The best order of 7 unequal inverse-square repellers on a ring

7 classical particles move on a circle of radius 1: 4 of kind A (charge q = 2), 2 of kind B (charge q = 6) and 1 of kind C (charge q = 9). A pair at chord distance r adds qq′/r². Find the order in the ground state, and enclose its energy E₀.

Bounds, including the cost of other orders, are rounded outwards (lower ones down, upper ones up), and the closest rival's energy down and its slack up. Percentages come from the printed bounds.

Clusters first. Each pair is best off diametrically opposite, which gives AA 6 × 1, AB 8 × 3, AC 4 × 4.5, BB 1 × 9, BC 2 × 13.5. So E₀ ≥ 84. The sum of a triple's three such pair energies has the minimum (certified as below) AAA 4.000 (×4), AAB 9.000 (×12), AAC 12.541 (×6), ABB 19.117 (×4), ABC 26.268 (×8), BBC 47.725 (×1). Each pair lies in 5 triples, and dividing the total by 5 gives E₀ ≥ 106.71. The 35 clusters of 4, divided by 10, give 128.81. The 21 clusters of 5, divided by 10, give 151.22.

In a fixed cyclic order a pair's angle θ stays between 0 and 2π, and with r = 2 sin(θ/2) its energy has a second derivative of at least (1/8)qq′. Under shifts δ with Σqδ = 0, the pairs' Taylor terms ½ × (1/8)qq′(δ − δ′)² add up to (29/16)Σqδ², as Σq = 29. So trial angles with net torques G (per radian) bound their whole order by E ≥ E_trial − Σ (4/29)G²/q. Take AABABAC at 0, 37.3, 87.9, 139.3, 190.8, 243, 302.1 degrees. For each later particle, a row gives the distance, the pair energy and the torque on that particle, each calculated from the angles.
A₁ | 0.64, 9.7787, 28.973 | 1.388, 6.2282, 6.461 | 1.875, 1.1376, 0.422 | 1.991, 3.0268, −0.286 | 1.705, 1.3755, −0.843 | 0.968, 19.2061, −34.72
A₂ | 0.855, 16.4262, 34.75 | 1.554, 1.6558, 1.341 | 1.947, 3.1663, 0.746 | 1.95, 1.052, −0.24 | 1.477, 8.2521, −7.535
B₃ | 0.867, 15.9523, 33.147 | 1.564, 14.7149, 11.726 | 1.953, 3.1462, 0.695 | 1.912, 14.7777, −4.546
A₄ | 0.869, 15.8947, 32.953 | 1.573, 1.617, 1.27 | 1.978, 4.6029, 0.696
B₅ | 0.88, 15.5002, 31.64 | 1.651, 19.8056, 13.536
A₆ | 0.986, 18.5011, 32.634
particle | G | slack
A₁ | −0.007 | 3.4×10⁻⁶
A₂ | −0.089 | 0.00055
B₃ | 0.189 | 0.00082
A₄ | −0.009 | 5.6×10⁻⁶
B₅ | −0.037 | 3.1×10⁻⁵
A₆ | −0.112 | 0.00087
C₇ | 0.065 | 6.5×10⁻⁵
The rows' pair energies sum to 40.7529 + 30.5524 + 48.5911 + 22.1146 + 35.3058 + 18.5011. The minimum for AABABAC is therefore in [195.8155, 195.8179].

trial for AABABAC | lower | upper | gap/E₀
equal spacing | 66 | 202 | 69%
equilibrium rounded to 5° | 158 | 197 | 20%
equilibrium rounded to 1° | 195.30 | 195.84 | 0.28%
equilibrium rounded to 0.1° | 195.8155 | 195.8179 | 0.0012%
Measured from the final upper bound, the cluster bounds leave 57%, 46%, 34% and 23%.

The closest rival, AABACAB, taken at 0, 36.8, 87.2, 139.3, 198.4, 257.5, 309.6, has the torques 0.017, −0.017, 0.15, −0.139, 0, 0.139, −0.15, so it can't go below its energy less its slack, 196.076 − 0.004 = 196.072. Certifying all 9 orders (up to rotation and reflection) at their equilibria, in interval arithmetic, took 0.01 s.
rank | order | spacings, each to the nearest degree | E, at least
1 | AABABAC | 37, 51, 51, 51, 52, 59, 58 | 195.8177
2 | AABACAB | 37, 50, 52, 59, 59, 52, 50 | 196.076
3 | AABBAAC | 37, 51, 68, 51, 37, 58, 58 | 196.684
4 | AAABBAC | 36, 36, 50, 68, 52, 59, 57 | 197.23
5 | AABAABC | 37, 50, 50, 37, 51, 77, 58 | 197.63
6 | AAABABC | 36, 36, 50, 51, 52, 77, 57 | 197.92
7 | AAABACB | 36, 36, 50, 52, 59, 77, 50 | 198.24
8 | AAAABBC | 36, 35, 36, 50, 68, 77, 57 | 199.67
9 | AAAABCB | 36, 35, 36, 50, 77, 77, 50 | 200.59
The first equilibrium's energy is at most 195.8178. So 195.8177 ≤ E₀ ≤ 195.8178, and the ground state is AABABAC. Any inequivalent order costs at least 0.25 more, about 0.13% of E₀.